Using the spin of an open shell in a 2-RDM bound: 7 electrons in 6 orbitals of the radical C=[C]CO

The radical C₃H₅O (SMILES C=[C]CO, with its heavy atoms numbered from the left). Bond lengths in Å: C1–C2 1.29; C1–H6 1.09. We keep 7 electrons in 6 atom-centred combinations of ROHF/6-31G orbitals of the doublet, and freeze the other 24. They are 1 = sp(C1→H6), 2 = s(H6), 3 = p(O), 4 = p(C1), 5 = p(C2), 6 = sp(C2).

H = Σ h_pq E_pq + ½ Σ (pq|rs)(E_pq E_rs − δ_qr E_ps), where E_pq = a_p†a_q + b_p†b_q, and a and b annihilate up and down electrons. Our bounds are for this finite model, defined by these rounded integrals, with h_pq = h_qp, (pq|rs) = (qp|rs) = (rs|pq) and all others zero. All energies are in millihartree.
h11 = −2506, h22 = −2018, h33 = −2209, h44 = −2288, h55 = −2151, h66 = −2153, h12 = −413, h13 = 4, h14 = 2, h15 = −1, h16 = 130, h23 = −6, h24 = −1, h26 = −4, h34 = −1, h35 = 5, h36 = 16, h45 = −130, h46 = 2, h56 = −3
(11|11) = 813, (11|22) = 496, (11|33) = 173, (11|44) = 609, (11|55) = 322, (11|66) = 304, (22|22) = 815, (22|33) = 173, (22|44) = 372, (22|55) = 227, (22|66) = 214, (33|33) = 764, (33|44) = 169, (33|55) = 212, (33|66) = 216, (44|44) = 601, (44|55) = 336, (44|66) = 310, (55|55) = 627, (55|66) = 534, (66|66) = 595
(12|12) = 13, (14|14) = 67, (15|15) = 1, (16|16) = 3, (24|24) = 4, (26|26) = 1, (36|36) = 2, (45|45) = 6, (46|46) = 2, (56|56) = 40
(11|12) = −1, (11|13) = −1, (11|14) = 1, (11|16) = 6, (11|26) = −6, (11|34) = −2, (11|36) = 2, (11|45) = −19, (22|12) = 20, (22|16) = 1, (22|23) = −2, (22|24) = 1, (22|26) = −11, (22|34) = −1, (22|45) = −6, (33|12) = 2, (33|13) = 2, (33|23) = −3, (33|34) = −1, (33|36) = 1, (33|45) = −2, (44|12) = −12, (44|13) = −1, (44|16) = 1, (44|26) = −4, (44|34) = −2, (44|36) = 2, (44|45) = −12, (55|12) = −7, (55|16) = 2, (55|26) = −4, (55|36) = 4, (55|45) = −13, (66|12) = −7, (66|16) = 3, (66|26) = −3, (66|36) = 5, (66|45) = −13
(12|16) = −1, (12|45) = 1, (14|15) = −6, (14|24) = 3, (14|25) = 1, (14|46) = −5, (15|56) = −1, (16|45) = −2, (24|56) = 1, (46|56) = −3

How cheaply can we narrow the window on the energy E of the lowest doublet, and how much comes from its spin alone? The variational 2-RDM (two-electron reduced density matrix) lower bound, or bootstrap, is a semidefinite program. Its unknowns are the one- and two-body moments (expectation values), and it minimizes ⟨H⟩ under conditions that the true state meets. The moments that it finds, the minimizer, need not be those of any state. They can be taken real, and averaged over spin rotations. For an open shell, averaging over rotations makes the program smaller but the bound weaker. We start with the sum rules ⟨N⟩ = 7, ⟨E_pq N⟩ = 7⟨E_pq⟩ and ⟨S²⟩ = ¾, and with ⟨O†O⟩ ≥ 0 for every O that removes two electrons (the P condition), adds two (Q) or moves one (G). Our plan from the start is to take the state with Sz = S in place of the average over rotations. In the first step we compare that with some cheap conditions, and then we set a target for the gap. At each later step we try further conditions, going on to larger ones, up to a limit, if none gains much. We shortlist them by their results, and from that list keep the cheapest that meets the target, or else the cheapest that gains at least three quarters as much as the best.

For orbital 1, say, α1 = a1†a1, β1 = b1†b1, α1′ = 1 − α1, n1 = E11, q1 = n1 − 1, S1 is its spin, and s1 projects on single occupation. A configuration lists the number of electrons in each orbital. The upper bound comes from a trial state, here the lowest doublet eigenvector, at −10202.34. Its main configurations, with their weights rounded down, are 112111 37.7%, 202111 17.1%, 112201 10.4%, 022111 9.5%, 112021 7.2%, 202201 4.2%. Numbers are computed in floating point unless they are called proved. Proved bounds are rounded outwards. Unproved energies and gains can be off by 1 in their last digit, as we round them so that they add up. Working uses the printed numbers, an expectation value given without working uses the unrounded moments, and a 0 may be a small number rounded.

Step 1. P, Q and G give −10210.98, which leaves a gap of 8.64. We show a few of the moments, rounded, in units of 10⁻⁴. We mostly pick ones that differ a lot from the trial state's, or that a test below depends on.
moment | meaning | trial state | minimizer
q4q6 | excess electrons in p(C1) times excess electrons in sp(C2) | 108 | 276
S1·S6 | spin correlation of sp(C1→H6) and sp(C2) | −369 | −475
S4·S5 | spin correlation of p(C1) and p(C2) | −4969 | −5024
S4·S6 | spin correlation of p(C1) and sp(C2) | −688 | −852
S5·S6 | spin correlation of p(C2) and sp(C2) | 604 | 834
E61 | an electron from sp(C1→H6) to sp(C2) | −2179 | −2400
E41² | a pair from sp(C1→H6) to p(C1) | −73 | −213
Against the trial state, the minimizer changes the terms of H that move no electrons by −11.9. Among the others, it saves most on moving an electron from sp(C1→H6) to sp(C2) (−6.3).

In this step we search separately for inequalities that involve the total spin, and reserve up to two numbered tests for them, even if other kinds of test promise more. To find the other numbered tests, we scan thousands of simple inequalities and equations at the minimizer, and pick a few that it breaks, favouring short ones with a large estimated gain. For contrast, we sometimes add one that it meets.

(1) Let T = S4 + S5, the spin of p(C1) and p(C2), and R = S − T. They must couple to spin ½, so T·S = ½(S² + T² − R²) is 0 if T² = 0, and otherwise has these ranges: T² = ¾, −¼ to ¾; T² = 2, −½ to 1. So T² − T·S ≥ 0.
⟨T·R⟩ = ⟨S1·S4 + S2·S4 + S3·S4 + S4·S6 + S1·S5 + S2·S5 + S3·S5 + S5·S6⟩ = 251 + (−252) + (−4) + (−852) + (−262) + 268 + 2 + 834 = −15
With T·S = T² + T·R, ⟨T² − T·S⟩ = ⟨−T·R⟩ = 15, so it holds. The trial state gives 112.

(2) W = 5 S4·S5 − 3 S5·S6 vanishes unless p(C2) has an unpaired electron. If only orbital 4 has one too, W ≥ −15/4, and if only 6 has, W ≥ −¾. If both have, W is ½ in the quartet and −4 or 3 in the doublets. So W ≥ −4 s5.
⟨4 s5 + 5 S4·S5 − 3 S5·S6⟩ = 4(6741) + 5(−5024) − 3(834) = −658, which is impossible. The trial state gives 386.

Erdahl's T2 condition is ⟨O†O + OO†⟩ ≥ 0 for any sum O of products of a creator followed by two annihilators. The three-body terms cancel.
(3) This tests the spins and occupations of p(C1), p(C2) and sp(C2) with the T2 operators u = E65a4 and v = E64a5, writing (u,v) for ⟨u†v + vu†⟩.
(u,u) = ⟨½ + ½ q4q5 − ½ q4q6 − ½ q5q6 − 2 S5·S6⟩ = 5000 + ½(−3255) − ½(276) − ½(−280) − 2(834) = 1706.5
(v,v) = ⟨½ + ½ q4q5 − ½ q4q6 − ½ q5q6 − 2 S4·S6⟩ = 5000 + ½(−3255) − ½(276) − ½(−280) − 2(−852) = 5078.5
(u,v) = ⟨−¼ − ¼ q4q5 + ¼ q4q6 + ¼ q5q6 − S4·S5 + S4·S6 + S5·S6⟩ = −2500 − ¼(−3255) + ¼(276) + ¼(−280) − (−5024) + (−852) + 834 ≈ 3319
For O = 5u − 3v, (O,O) = 25(1706.5) + 9(5078.5) − 30(3319) = −11201, which is impossible. The trial state gives 1563.

Braces limit O to some orbitals. Doublet or quartet limits O to that spin. We can ask that a few orbitals have a positive reduced density matrix, with only the electron numbers and spins that the other orbitals can complete. Its higher moments are new unknowns, shared with any other condition on those orbitals. Three-positivity is ⟨O†O⟩ ≥ 0 for every O with terms of degree one and three, with the three-body moments as new unknowns.
A condition's cost is its number of Lagrange multipliers: one for an equation or inequality, and r(r + 1)/2 for each spin block with r rows, which makes 2034 for P, Q and G. Its least eigenvalue is that of its matrix at the current minimizer, in the moments' units, with a row for each distinct product of operators. Its gain is the rise in the bound when we add it and solve again. A density matrix has a row for each allowed state. Higher moments are chosen to make the least eigenvalue as large as possible, even where kept conditions share them.
Instead of averaging over rotations, we can take the member |ψ⟩ of the multiplet with Sz = S. Its up and down moments are then separate unknowns, the sum rules say that N↑ − 4, N↓ − 3 and S₊ = Σ a_p†b_p annihilate it, and each block has one change in Sz instead of one spin.
To search for good orbitals for a type of condition, we estimate the gains of many choices, solve with up to three of the most promising, and list the best. Other candidates may just take the orbitals of a numbered test. In all we solve with 13 conditions, and list 8.
condition | cost | least eigenvalue | gain
density matrix of {4,5,6} | 104 | −13 | 2.11
(3) for every choice of orbitals | 120 | – | 1.44
(2) for every choice of orbitals | 120 | – | 0.68
quartet T2 on {1,2,5,6} | 300 | −25 | 1.43
density matrices of {1,2,6}, {1,4,5}, {2,4,5} and {4,5,6} | 416 | −13 | 4.13
density matrix of {1,4,5,6} | 846 | −4.0 | 4.82
three-positivity on {4,5,6} | 1094 | −118 | 2.10
P, Q and G for Sz = S | 5772 | – | 5.91
Taking Sz = S gains most in this table, but we put a low cap on the others' cost. Adding all of T1 instead, as defined below, would gain 7.80 at a cost of 2695. As planned, we take Sz = S from now on, and the gap falls to 2.73. We set a target of 0.5.

Step 2. The unit is now 10⁻⁵.
moment | meaning | trial state | minimizer
s2 | s(H6) singly occupied | 58461 | 59128
α2 − β2 | spin density of s(H6) | 7565 | 8337
α5 − β5 | spin density of p(C2) | 9513 | 10321
S1·S4 | spin correlation of sp(C1→H6) and p(C1) | 1826 | 2468
E61 | an electron from sp(C1→H6) to sp(C2) | −21786 | −22221

T1 is like T2, but for products of three annihilators. The negative eigenvalues of the whole T1 matrix, over spin orbitals, add up to −4499 in those units, with most weight on products of the orbitals 124 (13%), 125 (11%), 145 (8%) and 456 (5%). Those of T2 add up to −21371, led by 4†12 (4%), 5†12 (4%), 6†12 (3%) and 4†45 (3%).

(4) In a doublet, the spins of sp(C1→H6) and s(H6) are correlated equally along every axis, since S1·S2 − 3 S1z S2z has spin 2, which can't couple ½ to ½.
⟨S1·S2 − 3 S1z S2z⟩ = ⟨−½ α1α2 + ½ β1α2 + ½ α1β2 − a1†b2†b1a2 − ½ β1β2⟩ = −½(2363) + ½(32045) + ½(26010) − 27874 − ½(23) = −39.5, which is impossible.

(5) This tests the amplitude for moving an electron from sp(C1→H6) to s(H6) with the T1 operators u = a1a2b2 and v = a1b1a2.
(u,u) = ⟨α1α2β2 + α1′α2′β2′⟩ = ⟨1 − α1 − α2 − β2 + α1α2 + α1β2 + α2β2⟩ = 631
(v,v) = ⟨α1β1α2 + α1′β1′α2′⟩ = ⟨1 − α1 − β1 − α2 + α1β1 + α1α2 + β1α2⟩ = 1400
(u,v) = ⟨b2†b1 − b2†b1α1 − b2†b1α2⟩ = −985
For O = 3u + 2v, (O,O) = 9(631) + 4(1400) + 12(−985) = −541, which is impossible. The trial state gives 310. Mixing in 541/851 ≈ 64% of the trial state would repair it, so alone it can close at most that much of the gap.

T2′ extends T2 by letting each of its two squares add its own single annihilators, on any of the same orbitals, to O. Three sets in braces give the orbitals for each of O's three factors. Spin-resolved P, Q and G count only the part of O|ψ⟩ whose spin equals its Sz = M ≥ 0. With O′ = [S₊, O] and O″ = [S₊, O′], its squared norm is ⟨O†O⟩ − ⟨O′†O′⟩/(2M + 2) + ⟨O″†O″⟩/(2(2M + 2)(2M + 3)). The quadrupole sum rules say that all two-body operators of spin 2 have zero expectation in a doublet.
We solve with 14 conditions, and list 10.
condition | cost | least eigenvalue | gain
(5) alone | 1 | – | 0.05
T2 on {1,2} | 116 | 17 | 0.00
quadrupole sum rules | 120 | – | 0.18
density matrix of {1,2,5} | 218 | – | 0.49
T2 on {1,2,6}†{4,5}{4,5} | 252 | −223 | 0.31
T2′ on {4,5}†{2}{1,2,6} | 620 | −280 | 0.99
spin-resolved P | 786 | −35 | 0.07
spin-resolved Q | 786 | −37 | 0.07
T1 on {2,4,5}{2,4,5}{1,4,5,6} | 1178 | −306 | 1.50
spin-resolved G | 3294 | −85 | 0.26
We keep T1 on {2,4,5}{2,4,5}{1,4,5,6}, and the gap falls to 1.23.

Step 3. The unit is now 10⁻⁴.
moment | meaning | trial state | minimizer
α1 − β1 | spin density of sp(C1→H6) | −265 | −347
α2 − β2 | spin density of s(H6) | 757 | 856
S1·S6 | spin correlation of sp(C1→H6) and sp(C2) | −369 | −459
E61 | an electron from sp(C1→H6) to sp(C2) | −2179 | −2233
E21n2 | an electron from sp(C1→H6) to s(H6), times electrons in s(H6) | 4066 | 4055

The negative eigenvalues of T1 add up to −197, led by 124 (9%), 126 (7%), 466 (7%) and 566 (7%). Those of T2 add up to −878, led by 6†12 (5%), 5†12 (4%), 4†12 (3%) and 2†12 (3%).

(6) This tests the amplitude for moving an electron from sp(C1→H6) to s(H6) with the T1 operators u = b1a2b2, v = a1b1b2, w = b1a4b4 and x = b2a4b5.
(u,u) = ⟨β1α2β2 + β1′α2′β2′⟩ = ⟨1 − β1 − α2 − β2 + β1α2 + β1β2 + α2β2⟩ = 118
(v,v) = ⟨α1β1β2 + α1′β1′β2′⟩ = ⟨1 − α1 − β1 − β2 + α1β1 + α1β2 + β1β2⟩ = 133
(w,w) = ⟨β1α4β4 + β1′α4′β4′⟩ = ⟨1 − β1 − α4 − β4 + β1α4 + β1β4 + α4β4⟩ = 1520
(x,x) = ⟨β2α4β5 + β2′α4′β5′⟩ = ⟨1 − β2 − α4 − β5 + β2α4 + β2β5 + α4β5⟩ = 3544
(u,v) = ⟨a2†a1 − a2†a1β1 − a2†a1β2⟩ = 127
(u,w) = ⟨a4†b4†b2a2⟩ = −22
(u,x) = ⟨−a4†b5†b1a2⟩ = −50
(v,w) = ⟨−a4†b4†b2a1⟩ = 17
(v,x) = ⟨a4†b5†b1a1⟩ = 40
(w,x) = ⟨b2†b5†b4b1⟩ = 2107
For O = 17u − 16v − w + x, (O,O) = 289(118) + 256(133) + 1520 + 3544 − 544(127) − 34(−22) + 34(−50) + 32(17) − 32(40) − 2(2107) = −1776, which is impossible. The trial state gives 558.

We solve with 13 conditions, and list 11.
condition | cost | least eigenvalue | gain
T2 on {1,2} | 116 | 9.6 | 0.00
quadrupole sum rules | 120 | – | 0.09
T2′ on {2,6}†{1,2}{1,2} | 278 | −2.5 | 0.01
T1 on {1,2}{1,2}{2,3,4,6} | 318 | −7.0 | 0.14
T1 on {1,5}{2,4}{1,2,4} | 362 | −3.2 | 0.03
T1 on {1,2,4,5} | 620 | −4.5 | 0.09
T2′ on {4,5}†{2}{1,2,6} | 620 | −3.6 | 0.07
spin-resolved P | 786 | −2.8 | 0.03
spin-resolved Q | 786 | −2.2 | 0.02
density matrices of {1,2,3}, {1,2,4}, {1,2,5} and {1,2,6} | 872 | – | 0.43
spin-resolved G | 3294 | −6.4 | 0.13
The last addition has cut the gain of T2′ on {4,5}†{2}{1,2,6} from 0.99 to 0.07. We keep the density matrices of {1,2,3}, {1,2,4}, {1,2,5} and {1,2,6}, and the gap falls to 0.80.

Step 4.
moment | meaning | trial state | minimizer
α2 − β2 | spin density of s(H6) | 757 | 799
α5 − β5 | spin density of p(C2) | 951 | 986
S1·S4 | spin correlation of sp(C1→H6) and p(C1) | 183 | 212
S1·S6 | spin correlation of sp(C1→H6) and sp(C2) | −369 | −404
E61 | an electron from sp(C1→H6) to sp(C2) | −2179 | −2211
Against the trial state, the minimizer changes the terms of H that move no electrons by −1.58. Among the others, it saves most on moving an electron from sp(C1→H6) to sp(C2) (−0.93).

The negative eigenvalues of T1 add up to −122, led by 124 (11%), 566 (7%), 125 (7%) and 126 (6%). Those of T2 add up to −532, led by 5†12 (5%), 4†12 (4%), 6†12 (3%) and 1†24 (3%).

(7) In a doublet, the spins of s(H6) and p(C1) are correlated equally along every axis, since 3 S2z S4z − S2·S4 has spin 2, which can't couple ½ to ½.
⟨3 S2z S4z − S2·S4⟩ = ⟨½ α2α4 − ½ β2α4 − ½ α2β4 + a2†b4†b2a4 + ½ β2β4⟩ = ½(2299) − ½(2048) − ½(2850) + 158 + ½(2254) = −14.5, which is impossible.

We solve with 15 conditions, and list 12.
condition | cost | least eigenvalue | gain
T2 on {1,2} | 116 | 12 | 0.00
quadrupole sum rules | 120 | – | 0.07
density matrix of {4,5,6} | 218 | – | 0.01
T1 on {1,2}{1,2}{2,3,4,6} | 318 | −1.7 | 0.01
density matrices of {1,3,4}, {1,3,5} and {4,5,6} | 654 | – | 0.01
spin-resolved P | 786 | −0.59 | 0.01
spin-resolved Q | 786 | −2.9 | 0.01
T2′ on {1,2,3,6}†{4,5}{4,5} | 1076 | −2.9 | 0.01
T2 on {1,2,5,6}†{2,4,5}{2,4,5} | 2508 | −1.7 | 0.01
T1 on {1,2,4,5,6} | 2660 | −9.8 | 0.40
T2 on {1,2,4,5,6}†{4}{2,3,4,5} | 2790 | −1.8 | 0.01
spin-resolved G | 3294 | −6.9 | 0.08
We keep T1 on {1,2,4,5,6}, and the gap falls to 0.40.

That meets the target. All three spin-resolved conditions and the quadrupole sum rules, in place of our additions, would leave 2.20. Leaving out each addition in turn would lose 0.00, 0.04 and 0.40. So T1 on {2,4,5}{2,4,5}{1,4,5,6}, the costliest that the target can spare, could now be dropped, which would save 1178 and leave a gap of 0.40. For comparison, P, Q and G for Sz = S would leave 0.19 with all of T1 at a cost of 8610, or 0.01 with all of T2′ at a cost of 109632.

For the conditions that we kept, the Lagrange multipliers write H as a constant plus terms with nonnegative expectation values (a sum-of-squares certificate, too long to print). Rounding them and the trial state, checking in exact arithmetic and rounding the result outwards proves −10202.74 ≤ E ≤ −10202.33.
Evaluating the certificate in the trial state shows where the remaining gap is, rounded so as to add up: 0.01 in P, 0.03 in Q, 0.17 in G, 0.04 in the density matrices of {1,2,3}, {1,2,4}, {1,2,5} and {1,2,6} and 0.15 in T1 on {1,2,4,5,6}. The other condition has under 0.01.